Kerr modes with frequency doubling on an open chain of four sites

The a are boson annihilation operators, with no limit on the numbers n = a†a. Enclose the lowest eigenvalue E₀ of
  (a) H = −8a₁†a₁ − 8a₂†a₂ − 8a₃†a₃ − 8a₄†a₄ + 3a₁†²a₁² + 3a₂†²a₂² + 3a₃†²a₃² + 3a₄†²a₄² − (3a₂ + 3a₃ + a₂†²a₁ + 6a₃†²a₂ + a₄†²a₃ + h.c.)
  (b) H = a₁†a₁ + a₂†a₂ + a₃†a₃ + a₄†a₄ + a₁†²a₁² + a₂†²a₂² + a₃†²a₃² + a₄†²a₄² − (8a₁ + 2a₂ + 2a₃ + 8a₄ + a₂†²a₁ + a₃†²a₂ + a₄†²a₃ + h.c.)
  (c) H = −8a₁†a₁ − 8a₂†a₂ + a₃†a₃ + 2a₄†a₄ + 3a₁†²a₁² + a₂†²a₂² + 3a₃†²a₃² + 2a₄†²a₄² − (12a₁ + 8a₂ + 12a₃ + 8a₄ + 4a₂†²a₁ + 2a₃†²a₂ + 4a₄†²a₃ + h.c.)
  (d) H = −4a₁†a₁ − 2a₂†a₂ + a₃†a₃ − 4a₄†a₄ + 2a₁†²a₁² + a₂†²a₂² + 2a₃†²a₃² + a₄†²a₄² − (6a₁ + 6a₂ + 6a₃ + 8a₄ + a₂†²a₁ + 4a₃†²a₂ + 4a₄†²a₃ + h.c.)

Bounds are rounded outwards (lower ones down, upper ones up). Percentages come from the rounded numbers as printed.

(a) With |A|² = A†A, put each term that changes the n's into a square:
  (1/4)|4a₁ − a₂²|² = 4a₁†a₁ + (1/4)a₂†²a₂² − (a₂†²a₁ + h.c.)
  2|3a₂ − a₃²|² = 18a₂†a₂ + 2a₃†²a₃² − (6a₃†²a₂ + h.c.)
  |a₃ − a₄²|² = a₃†a₃ + a₄†²a₄² − (a₄†²a₃ + h.c.)
  (3/2)|−2 + a₂|² = 6 + (3/2)a₂†a₂ − (3a₂ + h.c.)
  (3/10)|−5 + 2a₃|² = 15/2 + (6/5)a₃†a₃ − (3a₃ + h.c.)
Since a†²a² = n(n − 1), what is left is −27/2 and a function of each whole number n:
  3n₁(n₁ − 1) − 12n₁ ≥ −18, at n₁ = 2
  (11/4)n₂(n₂ − 1) − (55/2)n₂ ≥ −165/2, at n₂ = 5
  n₃(n₃ − 1) − (51/5)n₃ ≥ −156/5, at n₃ = 6
  2n₄(n₄ − 1) − 8n₄ ≥ −12, at n₄ = 2
The squares are nonnegative, so adding all this gives E₀ ≥ −786/5 = −157.2.

For an upper bound, take coherent states with α = (1.4, 2.2, 2.4, 1.4), which replace each a and a† by its α. Then ⟨H⟩ = −8·1.96 − 8·4.84 − 8·5.76 − 8·1.96 + 3·3.8416 + 3·23.4256 + 3·33.1776 + 3·3.8416 − 6·2.2 − 6·2.4 − 2·6.776 − 12·12.672 − 2·4.704 = −125.9248.

Hence −157.2 ≤ E₀ ≤ −125.9248, a gap of 25% of the trial energy's depth below the vacuum (at 0).

(b) Take
  (1/6)|3a₁ − 2a₂²|² = (3/2)a₁†a₁ + (2/3)a₂†²a₂² − (a₂†²a₁ + h.c.)
  (1/6)|3a₂ − 2a₃²|² = (3/2)a₂†a₂ + (2/3)a₃†²a₃² − (a₃†²a₂ + h.c.)
  (1/2)|2a₃ − a₄²|² = 2a₃†a₃ + (1/2)a₄†²a₄² − (a₄†²a₃ + h.c.)
  (8/15)|−5 + 3a₁|² = 40/3 + (24/5)a₁†a₁ − (8a₁ + h.c.)
  |−2 + a₂|² = 4 + a₂†a₂ − (2a₂ + h.c.)
  |−2 + a₃|² = 4 + a₃†a₃ − (2a₃ + h.c.)
  4|−2 + a₄|² = 16 + 4a₄†a₄ − (8a₄ + h.c.)
What is left is −112/3 and
  n₁(n₁ − 1) − (53/10)n₁ ≥ −99/10, at n₁ = 3
  (1/3)n₂(n₂ − 1) − (3/2)n₂ ≥ −5/2, at n₂ = 3
  (1/3)n₃(n₃ − 1) − 2n₃ ≥ −4, at n₃ = 3
  (1/2)n₄(n₄ − 1) − 3n₄ ≥ −6, at n₄ = 3
So E₀ ≥ −896/15 ≥ −59.7334.

For an upper bound, take coherent states with α = (1.6, 1.6, 1.6, 1.8). Then ⟨H⟩ = 2.56 + 2.56 + 2.56 + 3.24 + 6.5536 + 6.5536 + 6.5536 + 10.4976 − 16·1.6 − 4·1.6 − 4·1.6 − 16·1.8 − 2·4.096 − 2·4.096 − 2·5.184 = −52.8736.

Hence −59.7334 ≤ E₀ ≤ −52.8736, a gap of 13% of the trial energy's depth below the vacuum (at 0).

(c) Take
  (2/3)|6a₁ − a₂²|² = 24a₁†a₁ + (2/3)a₂†²a₂² − (4a₂†²a₁ + h.c.)
  (1/6)|4a₂ − 3a₃²|² = (8/3)a₂†a₂ + (3/2)a₃†²a₃² − (2a₃†²a₂ + h.c.)
  (4/3)|3a₃ − a₄²|² = 12a₃†a₃ + (4/3)a₄†²a₄² − (4a₄†²a₃ + h.c.)
  4|−3 + a₁|² = 36 + 4a₁†a₁ − (12a₁ + h.c.)
  2|−4 + a₂|² = 32 + 2a₂†a₂ − (8a₂ + h.c.)
  (6/5)|−5 + 2a₃|² = 30 + (24/5)a₃†a₃ − (12a₃ + h.c.)
  (4/3)|−3 + 2a₄|² = 12 + (16/3)a₄†a₄ − (8a₄ + h.c.)
What is left is −110 and
  3n₁(n₁ − 1) − 36n₁ ≥ −126, at n₁ = 6
  (1/3)n₂(n₂ − 1) − (38/3)n₂ ≥ −380/3, at n₂ = 19
  (3/2)n₃(n₃ − 1) − (79/5)n₃ ≥ −249/5, at n₃ = 6
  (2/3)n₄(n₄ − 1) − (10/3)n₄ ≥ −6, at n₄ = 3
So E₀ ≥ −6277/15 ≥ −418.4667.

For an upper bound, take coherent states with α = (2.5, 4, 2, 2). Then ⟨H⟩ = −8·6.25 − 8·16 + 4 + 2·4 + 3·39.0625 + 256 + 3·16 + 2·16 − 24·2.5 − 16·4 − 24·2 − 16·2 − 8·40 − 4·16 − 8·8 = −364.8125.

Hence −418.4667 ≤ E₀ ≤ −364.8125, a gap of 15% of the trial energy's depth below the vacuum (at 0).

(d) Take
  (1/6)|6a₁ − a₂²|² = 6a₁†a₁ + (1/6)a₂†²a₂² − (a₂†²a₁ + h.c.)
  |4a₂ − a₃²|² = 16a₂†a₂ + a₃†²a₃² − (4a₃†²a₂ + h.c.)
  (2/3)|6a₃ − a₄²|² = 24a₃†a₃ + (2/3)a₄†²a₄² − (4a₄†²a₃ + h.c.)
  3|−2 + a₁|² = 12 + 3a₁†a₁ − (6a₁ + h.c.)
  2|−3 + a₂|² = 18 + 2a₂†a₂ − (6a₂ + h.c.)
  (3/2)|−4 + a₃|² = 24 + (3/2)a₃†a₃ − (6a₃ + h.c.)
  (8/3)|−3 + a₄|² = 24 + (8/3)a₄†a₄ − (8a₄ + h.c.)
What is left is −78 and
  2n₁(n₁ − 1) − 13n₁ ≥ −28, at n₁ = 4
  (5/6)n₂(n₂ − 1) − 20n₂ ≥ −130, at n₂ = 12
  n₃(n₃ − 1) − (49/2)n₃ ≥ −325/2, at n₃ = 13
  (1/3)n₄(n₄ − 1) − (20/3)n₄ ≥ −110/3, at n₄ = 10
So E₀ ≥ −2611/6 ≥ −435.1667.

For an upper bound, take coherent states with α = (2, 3.5, 3.5, 4). Then ⟨H⟩ = −4·4 − 2·12.25 + 12.25 − 4·16 + 2·16 + 150.0625 + 2·150.0625 + 256 − 12·2 − 12·3.5 − 12·3.5 − 16·4 − 2·24.5 − 8·42.875 − 8·56 = −366.0625.

Hence −435.1667 ≤ E₀ ≤ −366.0625, a gap of 19% of the trial energy's depth below the vacuum (at 0).